Slowest relaxation of a stirred mixture of 2 species

N particles react by
2A ⇌ A + B, k = 4 forward, 2 back
2A ⇌ 2B, k = 4 forward, 1 back
A + B ⇌ 2B, k = 4 forward, 2 back
at rates k·nn′/N, or k·n(n − 1)/N for like reactants. Bound the master equation's least nonzero decay rate Δ, over all compositions, as N → ∞.

All bounds are rounded outwards (lower ones down, upper ones up). The percentage width comes from the printed bounds.

Write dp/dt = −Hp/N. Detailed balance holds at A:B = 1:2, so H is similar to a sum of positive terms hᵢⱼ, one for each pair of particles. Two particles: H = [[16,−2,−2], [−8,6,−4], [−8,−4,6]] on AA,AB,BB. So a pair term has norm 18.

Upper bounds. The fractions obey a′ = −12a² − 2ab + 4b², b′ = 12a² + 2ab − 4b². Near an equilibrium, linear observables are eigenfunctions up to an error of order 1/√N, so each nonzero eigenvalue x of the linearized dynamics is at least Δ. Its matrix is minus the Jacobian. For example, by composition A:B,
1:2 has [[28,−14], [−28,14]]/3, x(x − 14) = 0, so Δ ≤ 14.

Lower bounds. H² sums products of pair terms that coincide (≥ 0), share one particle (T) or are disjoint (R ≥ 0). If T + tR ≥ κH for n particles and some fixed t, averaging over the n-subsets of N particles gives T + tR(n − 3)/(N − 3) ≥ κH(N − 2)/(n − 2). For large N the left side is at most H², so Δ ≥ κ/(n − 2). For n = 3, κ is the least generalized eigenvalue away from the zero mode. On the class of connected states on which H acts:
AAA,AAB,ABB,BBB: H = [[48,−4,−2,0], [−24,28,−8,−6], [−24,−16,18,−12], [0,−8,−8,18]], T = [[1584,−200,−64,48], [−1200,632,−168,−72], [−768,−336,392,−240], [384,−96,−160,264]], 7κ³ − 482κ² + 10192κ − 65760 = 0, κ = 12.50
So Δ ≥ 12.5.
For n = 4, t = 1, κ is the least generalized eigenvalue away from the zero mode. On the class of connected states on which H acts:
AAAA,AAAB,AABB,ABBB,BBBB: H = [[96,−6,−2,0,0], [−48,66,−12,−6,0], [−48,−36,46,−18,−12], [0,−24,−24,36,−24], [0,0,−8,−12,36]], T + R = [[7872,−792,−176,72,24], [−6336,4152,−928,−288,288], [−4224,−2784,2544,−912,−336], [2304,−1152,−1216,1752,−1248], [384,576,−224,−624,1272]], κ = 26.12
So Δ ≥ 13.0.

Lower bounds on Δ as n grows. Knabe's version uses only the n-particle gap ε and the pair term's norm, and the other columns are κ/(n − 2):
n | largest matrix | gap ε of H ≥ | Knabe (ε − 18)/(n − 2) | t = 0 | t = 1 | t = 100 | seconds
3 | 4 | 25.13 | 7.13 | 12.5 | 12.5 | 12.5 | 0.01
4 | 5 | 40.06 | 11.03 | 12.5 | 13.05 | 13.976 | 0.01
5 | 6 | 54.36 | 12.1 | 12.5 | 13.32 | 13.988 | 0.01
7 | 8 | 82.57 | 12.914 | 12.5 | 13.57 | 13.9942 | 0.02
10 | 11 | 124.6 | 13.3 | 12.5 | 13.72 | 13.9967 | 0.02
15 | 16 | 194.7 | 13.5 | 12.5 | 13.82 | 13.9980 | 0.02
25 | 26 | 334.7 | 13.7 | 12.5 | 13.902 | 13.9989 | 0.02

So 13.9989 ≤ Δ ≤ 14, a width of 0.0079% of the upper bound. A worst state (uncertified) at n = 25, t = 100 has mean composition 35:65%, against 33:67% for the best equilibrium above.